A waveguide of width 4 with two bulges

x | 0 | 2 | 8 | 9 | 10 | 12 | 14 | 16 | 17 | 21
ceiling | 4 | 4 | 2 | 2 | 3 | 0 | 4 | 7 | 6 | 2
floor | 0 | −2 | −1 | 0 | −1 | −2 | −1 | −1 | 0 | −2

Two hard walls run straight between these heights, and level beyond them. Bound the eigenvalues λₙ of −∇² below the continuum.

Bounds are rounded outwards (lower ones down, upper ones up), and all levels with the potential V are rounded down. Gaps and percentages come from the printed numbers.

The continuum's edge is π²/16 = 0.6168503. A cross-section of width w costs at least V = π²/w², so the lowest level of −f″ + Vf is a lower bound. Trial states f(x) times the local transverse ground state instead see W = V + (π²(a² + ab + b²)/3 + (a − b)²/4)/w², where a and b are the floor's and ceiling's slopes. So every level of −f″ + Wf is an upper bound (Born–Huang).

x | w | a, b | Ww²
0 to 2 | 4 to 6 | −1, 0 | 4π²/3 + 1/4 = 13.41
2 to 8 | 6 to 3 | 1/6, −1/3 | 37π²/36 + 1/16 = 10.21
8 to 9 | 3 to 2 | 1, 0 | 4π²/3 + 1/4 = 13.41
9 to 10 | 2 to 4 | −1, 1 | 4π²/3 + 1 = 14.16
10 to 12 | 4 to 2 | −1/2, −3/2 | 25π²/12 + 1/4 = 20.81
12 to 14 | 2 to 5 | 1/2, 2 | 11π²/4 + 9/16 = 27.70
14 to 16 | 5 to 8 | 0, 3/2 | 7π²/4 + 9/16 = 17.83
16 to 17 | 8 to 6 | 1, −1 | 4π²/3 + 1 = 14.16
17 to 21 | 6 to 4 | −1/2, −1 | 19π²/12 + 1/16 = 15.69

At the energy edge − κ², the solution that decays on the left starts with f′/f = κ. By Sturm, a level lies lower exactly if f has a node or ends with f′/f < −κ. In unit steps, integrate with each step's least V at κ = 0.54, and with its largest W at κ = 0.17. The integration carries unrounded values.

to x | w there | least V | f′/f | largest W | f′/f
1 | 5 | 0.395 | 0.398 | 0.838 | 0.347
2 | 6 | 0.274 | 0.246 | 0.536 | 0.217
3 | 11/2 | 0.274 | 0.155 | 0.337 | −0.045
4 | 5 | 0.326 | 0.135 | 0.408 | −0.249
5 | 9/2 | 0.395 | 0.180 | 0.504 | −0.451
6 | 4 | 0.487 | 0.285 | 0.638 | −0.721
7 | 7/2 | 0.617 | 0.437 | 0.833 | −1.486
8 | 3 | 0.806 | 0.619 | 1.134 | node
9 | 2 | 1.097 | 0.827 | 3.352 | –
10 | 4 | 0.617 | 0.623 | 3.540 | –
11 | 3 | 0.617 | 0.567 | 2.312 | –
12 | 2 | 1.097 | 0.815 | 5.203 | –
13 | 7/2 | 0.806 | 0.722 | 6.926 | –
14 | 5 | 0.395 | 0.463 | 2.262 | –
15 | 13/2 | 0.234 | 0.249 | 0.713 | –
16 | 8 | 0.154 | 0.054 | 0.422 | –
17 | 6 | 0.154 | −0.121 | 0.393 | –
18 | 11/2 | 0.274 | −0.197 | 0.519 | –
19 | 5 | 0.326 | −0.244 | 0.628 | –
20 | 9/2 | 0.395 | −0.232 | 0.775 | –
21 | 4 | 0.487 | −0.100 | 0.981 | –

The first ends above −0.54 with no node, so no level is below 0.3252. The second has a node, so λ₁ ≤ 0.5880. These and finer steps give these levels, where with V only the first is a bound:

step | levels with V | with W
1 | 0.3353, 0.4385, 0.6058 | 0.5847
1/4 | 0.3698, 0.4677 | 0.5383, 0.5873
1/32 | 0.3814, 0.4775 | 0.5264, 0.5700

Cutting off a lead 1.5 widths down with a Robin wall of coefficient κ leaves a tail that costs at least its threshold minus κ². So λₙ is at least the smaller of that and the cut region's n-th level, which finite elements bound by Lehmann–Goerisch. The same functions, with tails that decay at the rate κ, give upper bounds. Binding is the edge minus the upper bound.

n | κ | lower | upper | binding/edge | gap/binding
1 | 0.3347 | 0.504769 | 0.504773 | 18.2% | 0.0036%
2 | 0.3205 | 0.514069 | 0.514072 | 16.7% | 0.0029%

Neumann cuts at x = 0 and 21 leave level 3 at or above 0.8097, so exactly two levels lie below the edge. Of the binding energies of the first two, in steps of 1/32, V gives 210% and 136%, and W gives 81% and 46%.